The order of the low levels of He₂H₂⁴⁺ (R × 3R/2 rectangle, R = 1.5 bohr)

Two electrons move in the continuum around fixed nuclei: He(1), He(2), H(1) and H(2) go round a rectangle, whose side He(1)–He(2) is R and whose side He(2)–H(1) is 3R/2, where R = 1.5. In atomic units Ĥ = h₁ + h₂ + 1/r₁₂, with h = −∇²/2 − 2/r_He(1) − 2/r_He(2) − 1/r_H(1) − 1/r_H(2). Energies omit the nuclear repulsion, 1/1.5 + 4/1.5 + 2·2/2.25 + 2·2/2.704 ≈ 6.590. The point group is C2v, with He(1) at (0, −0.75, −0.75), He(2) at (0, 0.75, −0.75), H(1) at (0, 0.75, 1.50) and H(2) at (0, −0.75, 1.50). Levels are numbered 1¹A₁, 2¹A₁, … in each sector. How much of their order can be proved?

Bounds are rounded outwards (lower ones down, upper ones up). Gaps come from the printed numbers.

The states of h below −0.86 are counted by the eigenvalues above 1 of its Birman–Schwinger kernel. Expanding that in 2024 Sturmians, with a bound on the rest, shows that eigenvalue number 29 is at most 0.97, so there are only 28: 12×a₁ + 7×b₂ + 6×b₁ + 3×a₂. Gaussian orbitals |i⟩ approximate those, and 2×b₁ + 3×b₂ + 3×a₁ + a₂ more allow for correlation. Bounds on their residuals prove h ≥ Σ eᵢ|i⟩⟨i| − 0.86(1 − P), where P projects on all 37. These are the main ones used below, with their radius about the centre of charge, their mean inverse distance from each kind of centre (which shows where they sit) and their e:

orbital | √⟨r²⟩ | ⟨1/r_He(1)⟩ | ⟨1/r_H(1)⟩ | e
1a₁ | 1.19 | 1.37 | 0.43 | −4.485
1b₂ | 1.36 | 1.43 | 0.41 | −3.621
2a₁ | 1.66 | 0.54 | 0.95 | −2.959
1b₁ | 1.76 | 0.66 | 0.43 | −2.343
2b₂ | 2.0 | 0.49 | 0.82 | −2.147
3a₁ | 2.1 | 0.62 | 0.53 | −2.090
4a₁ | 2.3 | 0.57 | 0.43 | −1.880
5a₁ | 2.3 | 0.61 | 0.41 | −1.718
2b₁ | 2.4 | 0.45 | 0.50 | −1.670

Without repulsion a configuration has its bare energy, the sum of its e. A state with an electron outside P is only known to lie above −4.485 − 0.86 = −5.345, a ceiling on every bound from these orbitals. Bazley's projection restores part of the repulsion: by Cauchy–Schwarz, 1/r₁₂ is at least the operator that is (Q r₁₂ Q)⁻¹ on a set Q of configurations and 0 elsewhere, so that replacement lowers every level. Here Q holds all 1369 products, and the true Ĥ in the same space gives upper bounds (34 s). Each gap is relative to the level's distance below the one-electron ion at −4.483.

level | leading configuration (uncertified) | its bare energy | lower | upper | gap
1¹A₁ | (1a₁)² 95% | −4.485 − 4.485 = −8.970 | −8.065 | −8.020 | 1.3%
1³B₂ | 1a₁ 1b₂ 99% | −4.485 − 3.621 = −8.106 | −7.482 | −7.469 | 0.44%
1¹B₂ | 1a₁ 1b₂ 93% | −4.485 − 3.621 = −8.106 | −7.008 | −6.911 | 4.0%
1³A₁ | 1a₁ 2a₁ 98% | −4.485 − 2.959 = −7.444 | −6.973 | −6.962 | 0.44%
2¹A₁ | 1a₁ 2a₁ 94% | −4.485 − 2.959 = −7.444 | −6.927 | −6.908 | 0.78%
3¹A₁ | (1b₂)² 87% | −3.621 − 3.621 = −7.242 | −6.379 | −6.307 | 3.9%
1³B₁ | 1a₁ 1b₁ 97% | −4.485 − 2.343 = −6.828 | −6.274 | −6.262 | 0.67%
2¹B₂ | 1a₁ 2b₂ 68% | −4.485 − 2.147 = −6.632 | −6.223 | −6.211 | 0.69%
2³B₂ | 1a₁ 2b₂ 88% | −4.485 − 2.147 = −6.632 | −6.212 | −6.199 | 0.76%
1¹B₁ | 1a₁ 1b₁ 92% | −4.485 − 2.343 = −6.828 | −6.203 | −6.177 | 1.5%
3³B₂ | 1b₂ 2a₁ 87% | −3.621 − 2.959 = −6.580 | −6.104 | −6.092 | 0.75%
2³A₁ | 1a₁ 3a₁ 96% | −4.485 − 2.090 = −6.575 | −6.056 | −6.038 | 1.2%
3¹B₂ | 1b₂ 2a₁ 65% | −3.621 − 2.959 = −6.580 | −6.047 | −6.014 | 2.2%
4¹A₁ | 1a₁ 3a₁ 91% | −4.485 − 2.090 = −6.575 | −5.985 | −5.946 | 2.7%
3³A₁ | 1a₁ 4a₁ 94% | −4.485 − 1.880 = −6.365 | −5.914 | −5.902 | 0.85%
5¹A₁ | 1a₁ 4a₁ 87% | −4.485 − 1.880 = −6.365 | −5.871 | −5.845 | 1.9%
2³B₁ | 1a₁ 2b₁ 95% | −4.485 − 1.670 = −6.155 | −5.744 | −5.730 | 1.1%
4³A₁ | 1a₁ 5a₁ 89% | −4.485 − 1.718 = −6.203 | −5.732 | −5.711 | 1.7%
2¹B₁ | 1a₁ 2b₁ 91% | −4.485 − 1.670 = −6.155 | −5.727 | −5.708 | 1.6%

The same calculation puts every other level at −5.698 or above, so exactly 10·1 + 9·3 = 37 states lie lower, counting each level's spin and spatial degeneracy. The proved order is 1¹A₁ < 1³B₂ < {1¹B₂, 1³A₁, 2¹A₁} < 3¹A₁ < 1³B₁ < {2¹B₂, 2³B₂, 1¹B₁} < 3³B₂ < {2³A₁, 3¹B₂} < 4¹A₁ < 3³A₁ < 5¹A₁ < {2³B₁, 4³A₁, 2¹B₁}, with chains of overlapping enclosures in braces. Within braces, 1³A₁ lies below 2¹A₁; 2¹B₂ lies below 1¹B₁; 2³B₁ lies below 2¹B₁. Repulsion puts 2¹B₂ below 1¹B₁, although 1a₁ 2b₂ starts 0.196 above 1a₁ 1b₁.

Separate Temple–Lehmann bounds with correlated Gaussians narrow 1¹A₁ to [−8.0242249, −8.0242085], 1³B₂ to [−7.4698561, −7.4698441], 1³A₁ to [−6.9634121, −6.9633391], 2³B₂ to [−6.20168, −6.20122] and 3³B₂ to [−6.09427, −6.09372]. That sharpens the order to 1¹A₁ < 1³B₂ < {1¹B₂, 1³A₁, 2¹A₁} < 3¹A₁ < 1³B₁ < 2¹B₂ < {1¹B₁, 2³B₂} < 3³B₂ < {2³A₁, 3¹B₂} < 4¹A₁ < 3³A₁ < 5¹A₁ < {2³B₁, 4³A₁, 2¹B₁}. Within braces, 1³A₁ lies below 2¹A₁; 2³B₁ lies below 2¹B₁.

Where one configuration makes up at least half of both a triplet and a singlet of the same symmetry, the best of these enclosures test Hund's rule. The means are those of the pure configuration in each spin:

configuration | levels | ⟨r₁₂⟩ | ⟨1/r₁₂⟩ | singlet − triplet | lower level
1a₁ 1b₂ | 1³B₂, 1¹B₂ | 1.73, 1.03 | 0.649, 1.33 | [0.4618441, 0.5588561] | triplet
1a₁ 2a₁ | 1³A₁, 2¹A₁ | 2.27, 2.14 | 0.497, 0.584 | [0.0363391, 0.0554121] | triplet
1a₁ 1b₁ | 1³B₁, 1¹B₁ | 1.95, 1.75 | 0.596, 0.732 | [0.059, 0.097] | triplet
1a₁ 2b₂ | 2³B₂, 2¹B₂ | 2.50, 2.48 | 0.456, 0.495 | [−0.02178, −0.00932] | singlet
1b₂ 2a₁ | 3³B₂, 3¹B₂ | 2.31, 2.29 | 0.491, 0.532 | [0.04672, 0.08027] | triplet
1a₁ 3a₁ | 2³A₁, 4¹A₁ | 2.17, 2.03 | 0.556, 0.682 | [0.053, 0.110] | triplet
1a₁ 4a₁ | 3³A₁, 5¹A₁ | 2.38, 2.32 | 0.498, 0.593 | [0.031, 0.069] | triplet
1a₁ 2b₁ | 2³B₁, 2¹B₁ | 2.64, 2.62 | 0.441, 0.469 | [0.003, 0.036] | triplet